Periodic minorants for the fluxonium potential 2φ² − 16 cos φ − 8 cos 2φ

A Josephson junction shunted by an inductor, at zero flux, has H = 4n² + V in units of its charging energy, with V = 2φ² − 16 cos φ − 8 cos 2φ. Here n = −i d/dφ, and φ runs over the whole line. Bound the two lowest levels, E₀ and E₁.

Bounds, including those on π² and E₁ − E₀, are rounded outwards (lower ones down, upper ones up). Gaps come from the printed numbers.

Replacing the cosines by −24 leaves an oscillator of frequency √32, so E₀ ≥ −21.18 and E₁ ≥ −15.52. To do better, take a whole number M, put z = cos(φ/M), and keep the first J of the positive terms in φ² = M²[2(1 − z) + (1/3)(1 − z)² + (4/45)(1 − z)³ + …], for |φ| ≤ πM. Neumann cuts at ±πM only lower the levels, so in each parity the lesser of the inner level and the least V outside is a lower bound. With M = 2, V > 54.4 outside, as π² > 9.8, and J = 1 gives V ≥ −64z⁴ + 32z² − 16z + 24 inside. The inner problem's lowest even and odd states ψ have the sign of a factor G, so μₜ = ∫zᵗGψ dφ are moments of a positive measure (Handy and Bessis). Write (H − E)Gh(z) = GR, with primes for d/dz. Then ∫GRψ dφ = 0 is their recursion.
For E₀, with G = 1 and μ₀ = 1:
  R = (z² − 1)h″ + zh′ + (−64z⁴ + 32z² − 16z + 24 − E)h
  −64μₜ₊₄ + 32μₜ₊₂ − 16μₜ₊₁ + [(t² + 24) − E]μₜ − t(t − 1)μₜ₋₂ = 0
  μ₄ = (24 − E − 16μ₁ + 32μ₂)/64
  μ₅ = (25μ₁ − Eμ₁ − 16μ₂ + 32μ₃)/64
  μ₆ = (20 − E − 16μ₁ + 88μ₂ − 2Eμ₂ − 32μ₃)/128
At E = −15.1,
  h = z⁶ − 3z⁵ + 3.7z⁴ − 2.5z³ + 1.14z² − 0.403z + 0.0828
  h′ = 6z⁵ − 15z⁴ + 14.8z³ − 7.5z² + 2.28z − 0.403
  h″ = 30z⁴ − 60z³ + 44.4z² − 15z + 2.28
  R = −64z¹⁰ + 192z⁹ − 204.8z⁸ + 48z⁷ + 168.54z⁶ − 305.708z⁵ + 245.0508z⁴ − 91.386z³ + 13.8316z² − 2.4851z + 0.95748
R is positive for −1 < z < 1. As h > 0 too, the local energy E + R/h exceeds E, and E₀ > −15.1 (Barta).
For E₁, with G = sin(φ/4) and μ₀ = 1:
  R = (z² − 1)h″ + (2z + 1)h′ + (−64z⁴ + 32z² − 16z + 24.25 − E)h
  −64μₜ₊₄ + 32μₜ₊₂ − 16μₜ₊₁ + [0.25(4t² + 4t + 97) − E]μₜ + tμₜ₋₁ − t(t − 1)μₜ₋₂ = 0
  μ₄ = (97 − 4E − 64μ₁ + 128μ₂)/256
  μ₅ = (4 + 105μ₁ − 4Eμ₁ − 64μ₂ + 128μ₃)/256
  μ₆ = (81 − 4E − 48μ₁ + 370μ₂ − 8Eμ₂ − 128μ₃)/512
At E = −1,
  h = z⁶ − 2z⁵ + 1.5z⁴ − 0.6z³ + 0.3z² − 0.17z + 0.05
  h′ = 6z⁵ − 10z⁴ + 6z³ − 1.8z² + 0.6z − 0.17
  h″ = 30z⁴ − 40z³ + 18z² − 3.6z + 0.6
  R = −64z¹⁰ + 128z⁹ − 64z⁸ − 41.6z⁷ + 128.05z⁶ − 136.82z⁵ + 43.875z⁴ + 13.41z³ − 6.105z² − 1.2325z + 0.4925
R is positive for −1 < z < 1, with minimum 0.016 at z ≈ 0.811. Also h > 0, so E₁ > −1.

The table has the best bounds found for other M and J too, each with an exactly checked h. Diagonalization guides the choice of M, E and the highest moment, and the times leave out the lower orders run first. The gap is from E₀'s lower bound to its best upper bound, which is given below, relative to E₁ − E₀ ≈ 17.3.

M | J | highest moment in either parity | E₀ ≥ | E₁ ≥ | gap | seconds
2 | 1 | 20 | −14.5300 | 2.721 | 4.2×10⁻⁴ | 0.4
2 | 2 | 24 | −14.52311 | 2.7684 | 1.8×10⁻⁵ | 0.6
3 | 1 | 32 | −14.5260 | 2.749 | 1.8×10⁻⁴ | 1
3 | 3 | 40 | −14.5228083 | 2.772080 | 2.4×10⁻⁷ | 2
4 | 4 | 48 | −14.5228054 | 2.77212248 | 7.1×10⁻⁸ | 4
5 | 8 | 56 | −14.52280458 | 2.77212287 | 2.4×10⁻⁸ | 8

For M = 3 and J = 3 the potential is −256z⁶ + 384z⁴ − 65.6z³ − 133.2z² − 4.8z + 51.6. Moments up to z⁸, z¹², z¹⁶, z²⁰, z²⁴ and z³² give E₀ ≥ −18.6, −15.20, −14.601, −14.5304, −14.52338 and −14.5228083.

From above, a Gaussian of variance v, and φ times it, have the energies
  1/v + 2v − 16 exp(−0.5v) − 8 exp(−2v)
  3/v + 6v − 16(1 − v) exp(−0.5v) − 8(1 − 4v) exp(−2v)

oscillator states of each parity | v | E₀ ≤ | E₁ ≤
1 | 0.2 | −14.439 | 3.55
4 | 0.2 | −14.52247 | 2.785
12 | 0.2 | −14.52280417 | 2.77212343
45 | 0.3 | −14.52280417 | 2.77212309

So the best bounds put the transition energy E₁ − E₀ in [17.29492704, 17.29492767].